An off-centre donor in a parabolic wire

The confinement has ω_x = 0.1 and ω_y = 0.1. In effective atomic units and without spin, H = ½p² + 0.005(x − 3)² + 0.005y² − 1/r. Enclose E, the second level with odd parity under y → −y and even parity under z → −z, in the 3D continuum.

Bounds, including intermediate ones, are rounded outwards (lower ones down, upper ones up), and each ε up to which W ≥ 0 is proved is rounded down. Gaps and percentages come from the printed numbers.

Expanded, H = H₀ − 1/r with H₀ = ½p² + 0.005ρ² − 0.03x + 0.045, where ρ² = x² + y². Its normal modes have Ω = 0.1 along x; Ω = 0.1 along y, with one quantum of 0.1 for the odd parity, and motion along z is free. So its spectrum in the sector starts at E₀ = 0.2.

Dropping the harmonic terms leaves the Coulomb level n = 3, so E ≥ −1/18. Giving 0.295p² to the attraction puts its level n = 3 at −(1/18)/0.59. Then H₀ − 0.295p² starts at 0.2·√0.41 ≥ 0.12806. Together, E ≥ 0.03389.

To prove E ≥ ε, show that H − ε has at most one negative eigenvalue. For a share t of the kinetic energy, write H − ε = [t(p² + λ²)/2 − 1/r] + W. The bracket is diagonal in the Sturmians, which are Coulomb functions with the common exponent λ and ⟨1/r⟩ = 1. Its entries are tλn − 1, with n = radial nodes + ℓ + 1, so only the first few are negative. If W ≥ 0, then W ≥ WP(PWP)⁻¹PW for any projector P (Aronszajn), and with P on a few Sturmians that leaves a finite matrix.

Now P takes all Sturmians with n ≤ N. The upper bound is Rayleigh–Ritz's in the same shells, with its own λ, and both are checked in interval arithmetic.
N | functions | λ | t | lower | upper | gap/binding | seconds, given λ
3 | 3 | 0.7 | 0.4 | 0.056 | 0.164 | 1.1 | 0.03
4 | 7 | 0.8 | 0.28 | 0.080 | 0.129 | 0.52 | 0.04
6 | 22 | 0.8 | 0.233 | 0.1005 | 0.1109 | 0.11 | 0.06
8 | 50 | 0.8 | 0.225 | 0.1035 | 0.1067 | 0.034 | 0.09
11 | 125 | 0.8 | 0.222 | 0.10493 | 0.10537 | 0.0046 | 0.2
15 | 308 | 1 | 0.156 | 0.105171 | 0.105205 | 3.6e-4 | 0.8
18 | 525 | 1 | 0.156 | 0.1051900 | 0.1051946 | 4.9e-5 | 3
The binding energy obeys 0.0948054 ≤ E₀ − E ≤ 0.0948100, and relative gaps use its lower end. The earlier lower bounds fall short of the best upper one by 170% (free atom) and 75% (shared kinetic energy). For a host like InP (mass 0.08, permittivity 12.5) the energy unit is 13.9 meV, so this level lies about 1.32 meV below E₀.

Keeping only the lowest angular momenta, at N = 15 and the same λ, with t searched afresh:
max ℓ | its weight in ψ at N = 18 (uncertified) | lower | upper
1 | 0.3168 | 0.017 | 0.23
2 | 0.3210 | 0.042 | 0.145
3 | 0.2086 | 0.072 | 0.120
4 | 0.0862 | 0.094 | 0.1122
5 | 0.0385 | 0.1014 | 0.1091

At N = 15 and λ = 1, a small t leaves more Sturmians with tλn < 1, and a large t makes W ≥ 0 fail sooner:
t | 1/(tλ) | W ≥ 0 is proved up to ε = | lower
0.02 | 50.0 | 0.18798 | none found
0.04 | 25.0 | 0.17595 | none found
0.09 | 11.1 | 0.14578 | 0.10499
0.156 | 6.41 | 0.10573 | 0.105171
0.31 | 3.23 | 0.01113 | 0.0111

The best Ritz function's moments (uncertified) are ⟨1/r⟩ ≈ 0.191, ⟨x²⟩ ≈ 15.8, ⟨y²⟩ ≈ 12.6, ⟨z²⟩ ≈ 30.8 and ⟨x⟩ ≈ 2.85.

Other levels, bounded the same way:
sector | level | lower | upper | level − E ≥ | ≤
even in y, even in z | 1 | −0.447117 | −0.447097 | −0.552312 | −0.552287
even in y, odd in z | 1 | −0.059447 | −0.059446 | −0.164642 | −0.164636
odd in y, odd in z | 1 | 0.082345 | 0.082349 | −0.022850 | −0.022841
odd in y, even in z | 1 | −0.021441 | −0.021427 | −0.126636 | −0.126617

Varying a factor on the confining frequencies:
factor | E₀ | binding at least | at most
0.3 | 0.06 | 0.085802 | 0.085803
0.7 | 0.14 | 0.094607 | 0.094610
1 | 0.2 | 0.094805 | 0.094810
1.4 | 0.28 | 0.09291 | 0.09331
So the binding energy isn't monotonic in it.